Blume–Capel model on the hcp lattice, with J₁, J₁′, J₃, J₄, h and D

The infinite hcp lattice consists of the integer points (x, y, z) with x − y ≡ 0 mod 3 for even z and x − y ≡ 1 mod 3 for odd z, with metric R² = x² + xy + y² + 2z². Each site has a spin S = 0 or ±1, and H = Σ J SᵢSⱼ + Σ D Sᵢ² − Σ h Sᵢ, counting each pair once, with couplings labelled by symmetry class.

class | R² | example | pairs per site
1 | 3 | (0,0,0) to (1,1,0), Δz = 0 | 3
1′ | 3 | (0,0,0) to (1,0,1), Δz = ±1 | 3
3 | 8 | (0,0,0) to (0,0,2) | 1
4 | 9 | (0,0,0) to (2,1,1), Δz = ±1 | 6

Bound the ground-state energy per site, E₀, for (J₁, J₁′, J₃, J₄, h, D) = (3, −3, −1, 1, 1, −2), (8, 6, 1, 2, 38, 9), (4, 3, 1, 1, 19, 10) and (12, 7, 1, 2, 114, 31).

With spatial averages M = ⟨S⟩, Q = ⟨S²⟩ and C = ⟨SᵢSⱼ⟩, the energy per site is E = 3J₁C₁ + 3J₁′C₁′ + J₃C₃ + 6J₄C₄ − hM + DQ. An inequality that holds in every state of a small cluster can be averaged over all the cluster's symmetry images. That makes it a linear constraint on these moments in any configuration, periodic or not. Below, a, b, c, … are the values on a cluster's sites, in order, and brackets give the classes of their pairs. Each step adds a constraint that the last optimum violates, and minimizes E again. The steps were picked from a wider search, with the final certificate known.

For (3, −3, −1, 1, 1, −2), E = −M − 2Q + 9C₁ − 9C₁′ − C₃ + 6C₄. Term by term, E ≥ −28 at the moments (M, Q, C₁, C₁′, C₃, C₄) = (1, 1, −1, 1, 1, −1).
On the pair a (0,0,0), b (2,1,1) [in class 4], the integer N = a+b has ⟨N⟩ = 2M and ⟨N²⟩ = 2Q + 2C₄, so N(N−1) ≥ 0 gives L₁ = −M + Q + C₄ ≥ 0. It was −1 at the last optimum; now linear programming gives E ≥ −27 at (0, 1, −1, 1, 1, −1).
On the equilateral triangle a (0,0,0), b (1,1,0), c (1,0,1) [ab in class 1; ac, bc in 1′], (a+b−c)(a+b−c−1) ≥ 0 gives L₂ = −M + 3Q + 2C₁ − 4C₁′ ≥ 0. It was −3; now E ≥ −43/2 at (−1, 1, −1, 1/2, 1, −1).
On (0,0,0), (−1,2,0), (2,1,1) [ab in 1; ac, bc in 4], (a+b+c)(a+b+c+1) ≥ 0 gives L₃ = 3M + 3Q + 2C₁ + 4C₄ ≥ 0. It was −6; now E ≥ −120/7 at (3/7, 1, −1, 1/7, 1, −4/7).
On (0,0,0), (1,1,0) [in class 1], −a − b + ab ≥ −1 in all 3² states, so L₄ = 1 − 2M + C₁ ≥ 0. It was −6/7; now E ≥ −174/11 at (3/11, 1, −5/11, 5/11, 1, −8/11).
On the sites of L₃, (a+b+c)(a+b+c−1) ≥ 0 gives L₅ = −3M + 3Q + 2C₁ + 4C₄ ≥ 0. It was −18/11; now E ≥ −63/4 at (0, 1, −1, 1/4, 1, −1/4).
On (0,0,0), (1,1,0), (−1,2,0) [all pairs in class 1], (a+b+c)(a+b+c+1) ≥ 0 gives L₆ = M + Q + 2C₁ ≥ 0. It was −1; now E ≥ −15 at (0, 1, −1/2, 1/2, 1, −1/2).
On the sites of L₂, ab − ac − bc ≥ −1 in all 3³ states, so L₇ = 1 + C₁ − 2C₁′ ≥ 0. It was −1/2; now E ≥ −51/4 at (0, 1, −1/2, 1/4, 1, −1/2).
On the sites of L₃, ab + ac + bc ≥ −1 in all 3³ states, so L₈ = 1 + C₁ + 2C₄ ≥ 0. It was −1/2; now E ≥ −58/5 at (1/5, 1, −3/5, 1/5, 1, −1/5).
On the regular tetrahedron a (2,−1,0), b (0,0,0), c (1,1,0), d (1,0,1) [ab, ac, bc in 1; ad, bd, cd in 1′], N = a+b+c−d has ⟨N⟩ = 2M and ⟨N²⟩ = 4Q + 6C₁ − 6C₁′, so N(N−1) ≥ 0 gives L₉ = −M + 2Q + 3C₁ − 3C₁′ ≥ 0. It was −3/5; now E ≥ −11 at (1/3, 1, −1/9, 4/9, 1, −4/9).
The certificate is E + 11 = 3L₇ + 3L₈ + L₉ + 4(1 − Q) + (1 − C₃), in which no term is negative. From above, a search of periodic cells suggests S = −1 where y ≡ 0, 1 mod 4; otherwise S = +1 (8-site cell). Per cell SᵢSⱼ sums to −8 over 24, 8 over 24, 8 over 8 and −16 over 48 pairs, and the moments are (0, 1, −1/3, 1/3, 1, −1/3), so E₀ = −11.
Relative to the ordering energy (a uniformly random configuration’s energy minus this one’s), −4/3 + 11 = 29/3, the gap went 176%, 166%, 109%, 64%, 50%, 49%, 41%, 18%, 6.2%, 0, and dropping one constraint reopens it to 21% (L₇), 16% (L₈) or 6.2% (L₉). The simpler choice of S = −1 where x + y + z ≡ 0 mod 2; otherwise S = +1 (4-site cell) has moments (0, 1, −1/3, 1/3, 1, 1/3), so the certificate's nonzero term is L₈ = 4/3, and it lies 3·(4/3) = 4 above the lower bound.

For (8, 6, 1, 2, 38, 9), E = −38M + 9Q + 24C₁ + 18C₁′ + C₃ + 12C₄. With L₁ to L₉, E ≥ −319/9 at (2/9, 8/9, −5/9, −1, −1, −2/9).
On (0,0,0), (1,0,1) [in class 1′], (a+b)(a+b−1) ≥ 0 gives L₁₀ = −M + Q + C₁′ ≥ 0. It was −1/3; now E ≥ −154/5 at (1/5, 1, −3/5, −4/5, −1, −1/5).
On the tetrahedron a (0,0,0), b (1,1,0), c (−1,2,0), d (0,−1,1) [ab, ac, bc in 1; ad in 1′; bd, cd in 4], N = a+b+c+d has ⟨N⟩ = 4M and ⟨N²⟩ = 4Q + 6C₁ + 2C₁′ + 4C₄, so N(N−1) ≥ 0 gives L₁₁ = −2M + 2Q + 3C₁ + C₁′ + 2C₄ ≥ 0. It was −7/5; now E ≥ −208/9 at (5/9, 1, 1/9, −4/9, −1, −7/18).
On the rhombus a (0,0,0), b (1,1,0), c (0,−1,1), d (1,0,1), add these lines, whose means follow the arrows:
  −(a + b + c + d) → −4M
  ab + cd → 2C₁
  ac + ad + bd → 3C₁′
  bc → C₄
Over 3⁴ states the least sum is −2, so L₁₂ = 2 − 4M + 2C₁ + 3C₁′ + C₄ ≥ 0. It was −31/18; now E ≥ −31/2 at (1/2, 1/2, 0, 0, −1, 0).
On a (1,0,−1), b (1,1,0), c (2,2,0), d (0,3,0), e (1,0,1) [bc, bd, cd in 1; ab, be in 1′; ae in 3; ac, ad, ce, de in 4], N = a+2b+2c+2d+e has ⟨N⟩ = 8M and ⟨N²⟩ = 14Q + 24C₁ + 8C₁′ + 2C₃ + 16C₄, so (N−2)(N−3) ≥ 0 gives L₁₃ = 3 − 20M + 7Q + 12C₁ + 4C₁′ + C₃ + 8C₄ ≥ 0. It was −9/2; now E ≥ −1913/151 at (44/151, 82/151, −63/151, −38/151, −1, 114/151).
On the sites of L₄, (a+b)(a+b−1) ≥ 0 gives L₁₄ = −M + Q + C₁ ≥ 0. It was −25/151; now E ≥ −1003/81 at (14/81, 14/27, −28/81, −28/81, −1, 34/81).
On the sites of L₉, N = a+b+c+d has ⟨N⟩ = 4M and ⟨N²⟩ = 4Q + 6C₁ + 6C₁′, so N(N−1) ≥ 0 gives L₁₅ = −2M + 2Q + 3C₁ + 3C₁′ ≥ 0. It was −112/81; now E ≥ −23/2 at (1/4, 1, −1/2, 0, 1, 0).
On the regular tetrahedron a (2,−1,0), b (0,0,0), c (1,1,0), d (1,0,1), add:
  −(a + b + c + d) → −4M
  ab + ac + bc → 3C₁
  ad + bd + cd → 3C₁′
Over 3⁴ states the least sum is −2, so L₁₆ = 2 − 4M + 3C₁ + 3C₁′ ≥ 0. It was −1/2; now E ≥ −11 at (3/11, 8/11, −5/33, −5/33, 1, −5/33).
The certificate is E + 11 = (1/2)L₁₁ + 3L₁₂ + L₁₃ + (1/2)L₁₅ + L₁₆. Take S = −1 at (0,0,0), (0,2,1); S = 0 at (0,3,0), (2,1,1); otherwise S = +1, with periods (0,0,2), (2,2,0), (−2,4,0) (8-site cell). Per cell SᵢSⱼ sums to −4 over 24, −4 over 24, 6 over 8 and −8 over 48 pairs, and the moments are (1/4, 3/4, −1/6, −1/6, 3/4, −1/6), so E₀ = −11.
Relative to the ordering energy, 6 + 11 = 17, the gap went 144%, 116%, 71%, 26%, 9.8%, 8.1%, 2.9%, 0, and dropping one constraint reopens it to 1.1% (L₁₁), 17% (L₁₂), 26% (L₁₃), 2.0% (L₁₅) or 2.9% (L₁₆). The simpler choice of S = −1 where x + y − z ≡ 0 mod 3; otherwise S = +1 (6-site cell) has moments (1/3, 1, −1/3, 1/9, −1/3, 1/9), so the certificate's nonzero terms are L₁₁ = 2/3, L₁₂ = 4/9, L₁₃ = 1/3 and L₁₅ = 2/3, and it lies (1/2)·(2/3) + 3·(4/9) + 1/3 + (1/2)·(2/3) = 7/3 above the lower bound.

For (4, 3, 1, 1, 19, 10), E = −19M + 10Q + 12C₁ + 9C₁′ + C₃ + 6C₄. With L₁ to L₁₆, E ≥ −1229/491 at (70/491, 286/491, 72/491, −216/491, −1, −198/491).
On the triangular bipyramid a (1,0,−1), b (2,−1,0), c (0,0,0), d (1,1,0), e (1,0,1) [bc, bd, cd in 1; ab, ac, ad, be, ce, de in 1′; ae in 3], N = a+b+c+d+e has ⟨N⟩ = 5M and ⟨N²⟩ = 5Q + 6C₁ + 12C₁′ + 2C₃, so (N−1)(N−2) ≥ 0 gives L₁₇ = 2 − 15M + 5Q + 6C₁ + 12C₁′ + 2C₃ ≥ 0. It was −1780/491; now E ≥ −2 at (1/4, 1/4, 0, 0, 1/4, 0).
The certificate is E + 2 = (33/16)L₁₀ + L₁₁ + (1/2)L₁₃ + (9/16)L₁₄ + (5/16)L₁₅ + (1/4)L₁₇. Take S = +1 at (0,0,0), (0,2,1); otherwise S = 0, with periods (0,0,2), (2,2,0), (−2,4,0) (8-site cell). Per cell SᵢSⱼ sums to 0 over 24, 0 over 24, 2 over 8 and 0 over 48 pairs, which matches the optimum, so E₀ = −2.
Relative to the ordering energy, 20/3 + 2 = 26/3, the gap went 5.8%, 0, and dropping one constraint reopens it to 0.074% (L₁₀), 9.7% (L₁₃), 0.35% (L₁₄), 1.1% (L₁₅) or 5.8% (L₁₇). Dropping just L₁₁ costs nothing. As C₁′ = (1/4)L₁₀ − (3/4)L₁₄ + (1/4)L₁₅, any configuration within ε of E₀ has −(4/3)ε ≤ C₁′ ≤ (4/5)ε.

For (12, 7, 1, 2, 114, 31), E = −114M + 31Q + 36C₁ + 21C₁′ + C₃ + 12C₄. With L₁ to L₁₇, E ≥ −328/7 at (1, 3/7, 1, 4/7, −1, 4/7).
On (0,0,0), (a)(a−1) ≥ 0 gives L₁₈ = −M + Q ≥ 0. It was −4/7; now E ≥ −46 at (1, 1, 1, 0, 1, 0).
On the rhombus a (0,0,0), b (1,1,0), c (0,−1,1), d (1,0,1) [ab, cd in 1; ac, ad, bd in 1′; bc in 4], N = a+b+c+d has ⟨N⟩ = 4M and ⟨N²⟩ = 4Q + 4C₁ + 6C₁′ + 2C₄, so (N−2)(N−3) ≥ 0 gives L₁₉ = 3 − 10M + 2Q + 2C₁ + 3C₁′ + C₄ ≥ 0. It was −3; now E ≥ −1829/56 at (33/56, 33/56, 5/28, 3/8, −47/56, 13/56).
On the sites of L₆, (a+b+c−1)(a+b+c−2) ≥ 0 gives L₂₀ = 2 − 9M + 3Q + 6C₁ ≥ 0. It was −13/28; now E ≥ −11743/366 at (40/61, 124/183, 19/61, 1/2, −1, 29/366).
On the sites of L₁₁, N = a+b+c+d has ⟨N⟩ = 4M and ⟨N²⟩ = 4Q + 6C₁ + 2C₁′ + 4C₄, so (N−2)(N−3) ≥ 0 gives L₂₁ = 3 − 10M + 2Q + 3C₁ + C₁′ + 2C₄ ≥ 0. It was −223/366; now E ≥ −243/8 at (21/32, 21/32, 31/96, 37/96, −1, 43/96).
On the sites of L₁₇, N = a+b+c+d+e has ⟨N⟩ = 5M and ⟨N²⟩ = 5Q + 6C₁ + 12C₁′ + 2C₃, so (N−2)(N−3) ≥ 0 gives L₂₂ = 6 − 25M + 5Q + 6C₁ + 12C₁′ + 2C₃ ≥ 0. It was −41/16; now E ≥ −2609/88 at (39/88, 39/88, 29/264, 23/264, 51/88, 17/264).
On (0,0,0), (0,0,2) [in class 3], (a−b)(a−b−1) ≥ 0 gives L₂₃ = Q − C₃ ≥ 0. It was −3/22; now E ≥ −59/2 at (1/2, 1/2, 1/6, 1/6, 1/2, 1/6).
The certificate is E + 59/2 = (73/12)L₁₈ + L₁₉ + (15/8)L₂₀ + (11/2)L₂₁ + (25/24)L₂₂ + (13/12)L₂₃. Take S = +1 where x + y ≡ 0 mod 2; otherwise S = 0 (4-site cell). Per cell SᵢSⱼ sums to 2 over 12, 2 over 12, 2 over 4 and 4 over 24 pairs, which matches the optimum, so E₀ = −59/2.
Relative to the ordering energy, 62/3 + 59/2 = 301/6, the gap went 35%, 33%, 6.3%, 5.2%, 1.7%, 0.29%, 0, and dropping one constraint reopens it to 2.4% (L₁₈), 0.33% (L₁₉), 2.6% (L₂₀), 4.5% (L₂₁), 1.7% (L₂₂) or 0.29% (L₂₃). As C₄ = 1/6 − (1/4)L₁₈ − 2L₁₉ − (11/24)L₂₀ + (3/2)L₂₁ + (3/8)L₂₂ + (3/4)L₂₃, any configuration within ε of E₀ has 1/6 − 2ε ≤ C₄ ≤ 1/6 + (9/13)ε.

The searches whose results were kept took 0.6 s.